Sharing out the kinetic energy in H₇⁶⁺ as a piece of the simple cubic lattice

Nuclei 1–7, each of charge 1, are fixed at (0,0,1), (0,1,0), (0,1,1), (0,2,0), (1,2,0), (1,2,1) and (2,2,1), in units of 0.8. An electron in ℝ³, at distances r₁, …, r₇ from them, has H = −½Δ − 1/r₁ − … − 1/r₇ in atomic units. How well do fragments of fewer than 7 nuclei bound its ground energy E from below?

Bounds are rounded outwards (lower ones down, upper ones up). Gaps, and the percentages of them closed, come from the printed bounds.

The point group Cs makes the sites within {1,7}, {2,5} and {3,6} equivalent. The distances are
site | to 1 | to 2 | to 3 | to 4 | to 5 | to 6 | to 7
1 | 0 | 1.13 | 0.8 | 1.79 | 1.96 | 1.79 | 2.26
2 | 1.13 | 0 | 0.8 | 0.8 | 1.13 | 1.39 | 1.96
3 | 0.8 | 0.8 | 0 | 1.13 | 1.39 | 1.13 | 1.79
4 | 1.79 | 0.8 | 1.13 | 0 | 0.8 | 1.13 | 1.79

If H is an average of Hamiltonians with charges on fewer sites, E is at least the average of their ground energies, since H's ground state is a trial state for each of these fragments. If each fragment's weight is shared among its images under Cs, it's enough to match the total charges 2 on {1,7}, 2 on {2,5}, 2 on {3,6} and 1 on {4}. Single atoms do best with charge 7 each and the weights 2/7, 2/7, 2/7 and 1/7, which gives E ≥ −24.5. For more sites, a search with linear programs picks weights, and charges in steps of 0.5. Beyond pairs it skips some sets of sites, favouring the most spread out. Pairs are certified in spheroidal coordinates, larger fragments by Birman–Schwinger.

With nearest-neighbour pairs:
−½Δ − 4/r₁ − 3/r₃ (sites 0.8 apart) ≥ −12.09, weight 1/2
−½Δ − 4/r₂ − 3/r₃ (sites 0.8 apart) ≥ −12.09, weight 1/6
−½Δ − 4/r₂ − 3/r₄ (sites 0.8 apart) ≥ −12.09, weight 1/3
The charges add up: (1/2)(4) = 2 on {1,7}; (1/6)(4) + (1/3)(4) = 2 on {2,5}; (1/2)(3) + (1/6)(3) = 2 on {3,6}; (1/3)(3) = 1 on {4}. So E ≥ −(1/2)(12.09) − (1/6)(12.09) − (1/3)(12.09) ≥ −12.09.

With all pairs:
−½Δ − 3.5/r₁ − 3.5/r₄ (sites 1.79 apart) ≥ −8.21, weight 2/7
−½Δ − 3.5/r₁ − 3.5/r₅ (sites 1.96 apart) ≥ −7.99, weight 1/7
−½Δ − 3.5/r₁ − 3.5/r₆ (sites 1.79 apart) ≥ −8.21, weight 1/7
−½Δ − 3.5/r₂ − 3.5/r₆ (sites 1.39 apart) ≥ −8.99, weight 3/7
The charges add up: (2/7)(3.5) + (1/7)(3.5) + (1/7)(3.5) = 2 on {1,7}; (1/7)(3.5) + (3/7)(3.5) = 2 on {2,5}; (1/7)(3.5) + (3/7)(3.5) = 2 on {3,6}; (2/7)(3.5) = 1 on {4}. So E ≥ −(2/7)(8.21) − (1/7)(7.99) − (1/7)(8.21) − (3/7)(8.99) ≥ −8.52.

With triples:
−½Δ − 2.5/r₁ − 2/r₂ − 2.5/r₅ (sites 1.13, 1.96, 1.13 apart) ≥ −6.94, weight 8/75
−½Δ − 2/r₁ − 2/r₂ − 2.5/r₆ (sites 1.13, 1.79, 1.39 apart) ≥ −6.17, weight 17/75
−½Δ − 3/r₁ − 2.5/r₄ − 2.5/r₆ (sites 1.79, 1.79, 1.13 apart) ≥ −7.73, weight 9/25
−½Δ − 2.5/r₁ − 2.5/r₄ − 2.5/r₇ (sites 1.79, 2.26, 1.79 apart) ≥ −6.18, weight 1/25
−½Δ − 1.5/r₂ − 2/r₃ − 2.5/r₅ (sites 0.8, 1.13, 1.39 apart) ≥ −6.46, weight 4/15
The charges add up: (8/75)(2.5) + (17/75)(2) + (9/25)(3) + (1/25)(5) = 2 on {1,7}; (8/75)(4.5) + (17/75)(2) + (4/15)(4) = 2 on {2,5}; (17/75)(2.5) + (9/25)(2.5) + (4/15)(2) = 2 on {3,6}; (9/25)(2.5) + (1/25)(2.5) = 1 on {4}. So E ≥ −(8/75)(6.94) − (17/75)(6.17) − (9/25)(7.73) − (1/25)(6.18) − (4/15)(6.46) ≥ −6.90.

With quadruples:
−½Δ − 2/r₁ − 1/r₂ − 1.5/r₄ − 2/r₆ (sites 1.13, 1.79, 1.79, 0.8, 1.39, 1.13 apart) ≥ −5.80, weight 1/3
−½Δ − 2/r₁ − 1.5/r₂ − 1.5/r₄ − 2/r₆ ≥ −6.48, weight 1/3
−½Δ − 2/r₁ − 2/r₂ − 1.5/r₅ − 2/r₆ (sites 1.13, 1.96, 1.79, 1.13, 1.39, 0.8 apart) ≥ −7.16, weight 1/3
The charges add up: (1/3)(2) + (1/3)(2) + (1/3)(2) = 2 on {1,7}; (1/3)(1) + (1/3)(1.5) + (1/3)(3.5) = 2 on {2,5}; (1/3)(2) + (1/3)(2) + (1/3)(2) = 2 on {3,6}; (1/3)(1.5) + (1/3)(1.5) = 1 on {4}. So E ≥ −(1/3)(5.80) − (1/3)(6.48) − (1/3)(7.16) ≥ −6.48.

All 7 nuclei together, with 9 Sturmian shells each, give −6.1961 ≤ E ≤ −6.1881 in 1.6 s. Gaps are measured from −6.1881.
fragments | site sets tried | lower | gap/(−E) | previous gap closed | added time
atoms | 4 | −24.5 | 296% | – | –
nearest-neighbour pairs | 3 | −12.09 | 95% | 68% | 0.3 s
all pairs | 12 | −8.52 | 38% | 60% | 0.4 s
triples | 12 | −6.90 | 12% | 69% | 16 s
quadruples | 10 | −6.48 | 4.7% | 59% | 36 s

By weight, the chosen pairs are 1.64 apart, against 1.32 over all 21 pairs. Searching again without one pair and its equivalents takes −8.52 to −8.77 for {2,6}, −8.69 for {1,4}, −8.59 for {1,5} and −8.59 for {1,6}. The pair bound lets each fragment choose its own state, with these uncertified moments:
state | ⟨−½Δ⟩ | ⟨1/r⟩ at 1,7 | ⟨1/r⟩ at 2,5 | ⟨1/r⟩ at 3,6 | ⟨1/r⟩ at 4
{1,4}, charges 3.5, 3.5 | 5.68 | 1.98 | – | – | 1.98
{1,5}, charges 3.5, 3.5 | 5.80 | 1.97 | 1.97 | – | –
{1,6}, charges 3.5, 3.5 | 5.68 | 1.98 | – | 1.98 | –
{2,6}, charges 3.5, 3.5 | 5.39 | – | 2.05 | 2.05 | –
all 7 | 1.7 | 0.769 | 1.28 | 1.24 | 1.29
On average they pay 5.57 of kinetic energy for 14.1 of attraction, where the real state pays 1.7 for 7.9.

The nuclei repel by at least 17.94, so the −12.09 from nearest-neighbour pairs, unlike the atoms' bound, puts this geometry above −0.5, the energy of hydrogen and 6 distant bare nuclei.